A one-dimensional complex A₂B₂C with contact forces

The real line holds two bosons A of mass 2 and charge −1, two bosons B of mass 1 and charge 1 and one particle C of mass 4 and charge −1. H = Σpᵢ²/2mᵢ + Σgᵢⱼδ(xᵢ − xⱼ) over ten pairs (ħ = 1), with the charges' products g(AA) = 1, g(AB) = −1, g(AC) = 1, g(BB) = 1 and g(BC) = −1. Is A₂B₂C stable, and where is the bottom E of its spectrum?

Decimal bounds are rounded outwards (lower ones down, upper ones up). Percentages come from the printed bounds.

A pair of reduced mass μ has the cusp exp(−κ|x|), with κ = −μg: κ(AA) = −1 × 1 = −1, κ(AB) = 1 × 2/3 = 2/3, κ(AC) = −1 × 4/3 = −4/3, κ(BB) = −1 × 1/2 = −1/2 and κ(BC) = 1 × 4/5 = 4/5. So AB is bound at −½ × 2/3 × 1 = −1/3 and BC is bound at −½ × 4/5 × 1 = −2/5.

Hall–Post: the internal kinetic energy is the sum of the pairs' relative ones with weights (mᵢ + mⱼ)/10, and each weight divides that pair's energy. Dropping the AA, AC and BB repulsion leaves E ≥ −4 × (1/3)/(3/10) − 2 × (2/5)/(1/2) = −272/45 ≥ −6.0445.

Barta: E is at least the least Hψ/ψ of any positive ψ. The product ψ of the ten cusps cancels every δ, and decays in each gap at the rate a = Σκ of the pairs spanning it. With vᵢ = −∂ᵢ ln ψ/mᵢ, the 16 orderings up to reflection have
ordering | a | v | Hψ/ψ = −Σ½mv²
AABBC | −1, 0, −31/30, −16/15 | 1/2, −1/2, 31/30, 1/30, −4/15 | −353/300
AABCB | −1, 0, −31/30, 49/30 | 1/2, −1/2, 31/30, −2/3, 49/30 | −977/300
AACBB | −1, 0, 64/15, 49/30 | 1/2, −1/2, −16/15, 79/30, 49/30 | −2273/300
ABABC | −1, −7/10, −31/30, −16/15 | 1/2, −3/10, 1/6, 1/30, −4/15 | −419/900
ABACB | −1, −7/10, −31/30, 49/30 | 1/2, −3/10, 1/6, −2/3, 49/30 | −2291/900
ABBAC | −1, −7/10, 3/5, −16/15 | 1/2, −3/10, −13/10, 5/6, −4/15 | −593/300
ABBCA | −1, −7/10, 3/5, −1 | 1/2, −3/10, −13/10, 2/5, −1/2 | −171/100
ABCAB | −1, −7/10, −7/10, 49/30 | 1/2, −3/10, 0, −7/6, 49/30 | −299/100
ABCBA | −1, −7/10, −7/10, −1 | 1/2, −3/10, 0, 3/10, −1/2 | −59/100
ACABB | −1, 3/5, 64/15, 49/30 | 1/2, −2/5, −11/6, 79/30, 49/30 | −7859/900
ACBAB | −1, 3/5, −7/10, 49/30 | 1/2, −2/5, 13/10, −7/6, 49/30 | −411/100
BAABC | 49/30, −7/10, −31/30, −16/15 | −49/30, 7/6, 1/6, 1/30, −4/15 | −2579/900
BAACB | 49/30, −7/10, −31/30, 49/30 | −49/30, 7/6, 1/6, −2/3, 49/30 | −4451/900
BABAC | 49/30, −7/10, 3/5, −16/15 | −49/30, 7/6, −13/10, 5/6, −4/15 | −1313/300
BACAB | 49/30, −7/10, −7/10, 49/30 | −49/30, 7/6, 0, −7/6, 49/30 | −539/100
BBAAC | 49/30, 64/15, 3/5, −16/15 | −49/30, −79/30, 11/6, 5/6, −4/15 | −8099/900
The least value, in BBAAC, proves E ≥ −8099/900 ≥ −8.9989. The rate between C and A₂B₂ is −16/15, so ψ is not normalizable and is no trial state.

The v need not be a gradient. Squaring ∂ᵢ + mᵢvᵢ proves E ≥ −max Σ½mv² whenever the separation speeds of two neighbours, before and after their exchange, add up to at least −2g: −2 for AA, 2 for AB, −2 for AC, −2 for BB and 2 for BC. The optimum rounds to this, with v reversed and negated in mirror images.
ordering | v | Σ½mv²
AABBC | −0.17, −0.99, 0.66, −0.32, 0.5 | 1.778
AABCB | −0.11, −0.92, 0.15, 0.15, 1.34 | 1.81255
AACBB | 0, −0.03, −0.5, 1.51, 0.57 | 1.8034
ABABC | −0.93, −0.49, −0.13, 0.12, 0.62 | 1.77785
ABACB | −0.66, −0.28, 0.66, −0.25, 1.26 | 1.8292
ABBAC | −0.72, 0.19, −0.79, 0.97, 0.03 | 1.7912
ABBCA | −0.85, 0.12, −0.88, 0.61, 0 | 1.8611
ABCAB | −0.7, −0.37, 0.45, −0.54, 1.08 | 1.83825
ABCBA | −0.89, −0.51, 0, 0.51, 0.89 | 1.8443
ACABB | 0, 0, −0.89, 1.4, 0.4 | 1.8521
ACBAB | 0, −0.61, 0.57, 0.28, 1.31 | 1.8431
BAABC | −1.27, 0.3, −0.65, 0.02, 0.49 | 1.79935
BAACB | −1.1, 0.53, 0.02, −0.31, 1.22 | 1.8227
BABAC | −1.27, −0.17, −0.39, 0.95, 0.02 | 1.8147
BACAB | −1.11, 0.56, 0, −0.56, 1.11 | 1.8593
BBAAC | −0.48, −1.39, 0.84, 0.1, 0 | 1.79685
In ABCAB, for instance, AB has 0.33 + 1.67 = 2 with BACAB, BC has 0.82 + 1.18 = 2 with ACBAB, CA has −0.99 − 0.91 = −1.9 with ABACB and AB has 1.62 + 0.38 = 2 with ABCBA. Hence E ≥ −1.8611.

For an upper bound, let the rate in a gap depend freely on the two groups that it separates: a = 0.62 for A–AB₂C, 1.3 for B–A₂BC, 0.87 for C–A₂B₂, 1.6 for A₂–B₂C, 0.84 for AB–ABC, 1.9 for AC–AB₂, 3.3 for B₂–A₂C and 0.79 for BC–A₂B.
ordering | probability | v | Σ½mv² | contacts Σga
AABBC | 0.0812 | −0.31, −0.49, 0.81, −0.08, 0.2175 | 0.7621 | 0.62 − 1.6 + 0.79 − 0.87 = −1.06
AABCB | 0.0544 | −0.31, −0.49, 0.81, −0.1275, 1.3 | 1.542 | 0.62 − 1.6 − 0.79 − 1.3 = −3.07
AACBB | 0.0130 | −0.31, −0.49, −0.425, 2, 1.3 | 3.542 | 0.62 + 1.6 − 3.3 + 1.3 = 0.22
ABABC | 0.1547 | −0.31, −0.22, 0.025, −0.08, 0.2175 | 0.2187 | −0.62 − 0.84 − 0.79 − 0.87 = −3.12
ABACB | 0.1036 | −0.31, −0.22, 0.025, −0.1275, 1.3 | 0.9984 | −0.62 − 0.84 + 0.79 − 1.3 = −1.97
ABBAC | 0.0643 | −0.31, −0.22, −1.06, 0.515, 0.2175 | 1.042 | −0.62 + 0.84 − 1.9 + 0.87 = −0.81
ABBCA | 0.0903 | −0.31, −0.22, −1.06, 0.32, 0.31 | 0.9830 | −0.62 + 0.84 − 1.9 + 0.62 = −1.06
ABCAB | 0.0974 | −0.31, −0.22, 0, −0.23, 1.3 | 1.018 | −0.62 − 0.84 + 0.84 − 1.3 = −1.92
ABCBA | 0.1021 | −0.31, −0.22, 0, 0.22, 0.31 | 0.2406 | −0.62 − 0.84 − 0.84 − 0.62 = −2.92
ACABB | 0.0110 | −0.31, −0.32, −0.7, 2, 1.3 | 3.636 | 0.62 + 1.9 − 3.3 + 1.3 = 0.52
ACBAB | 0.0431 | −0.31, −0.32, 1.06, −0.23, 1.3 | 1.761 | 0.62 − 1.9 − 0.84 − 1.3 = −3.42
BAABC | 0.0738 | −1.3, 0.23, 0.025, −0.08, 0.2175 | 0.9963 | −1.3 + 0.84 − 0.79 − 0.87 = −2.12
BAACB | 0.0494 | −1.3, 0.23, 0.025, −0.1275, 1.3 | 1.776 | −1.3 + 0.84 + 0.79 − 1.3 = −0.97
BABAC | 0.0307 | −1.3, 0.23, −1.06, 0.515, 0.2175 | 1.820 | −1.3 − 0.84 − 1.9 + 0.87 = −3.17
BACAB | 0.0232 | −1.3, 0.23, 0, −0.23, 1.3 | 1.796 | −1.3 + 0.84 + 0.84 − 1.3 = −0.92
BBAAC | 0.0078 | −1.3, −2, 0.7, 0.515, 0.2175 | 3.695 | 1.3 − 3.3 + 1.9 + 0.87 = 0.77
The unrounded entries give E ≤ −1.0165, and sums of 3, 8 and 24 such functions, with identical particles told apart and then symmetrized, give −1.0912, −1.1504 and −1.1839 (4.0 s).

Against E ≤ −1.1839, relative gaps are 411% for Hall–Post, 660% for Barta and 56% for the unrounded v, whose bound is −1.8488 (50 ms). Dropping the AA repulsion lowers that to −2.073. Dropping the AC repulsion lowers that to −2.197. Dropping the BB repulsion lowers that to −2.289.

The same bound on the fragments gives thresholds of at least −1.2574 for A + AB₂C, at least −1.1174 for AB + ABC, at least −1.0987 for C + A₂B₂, at least −1.0958 for B + A₂BC, at least −1.0724 for BC + A₂B, at least −0.6004 for A₂ + B₂C, at least −0.5359 for AC + AB₂ and 0 for B₂ + A₂C. The upper bound is not below the value for A + AB₂C, so stability is left open.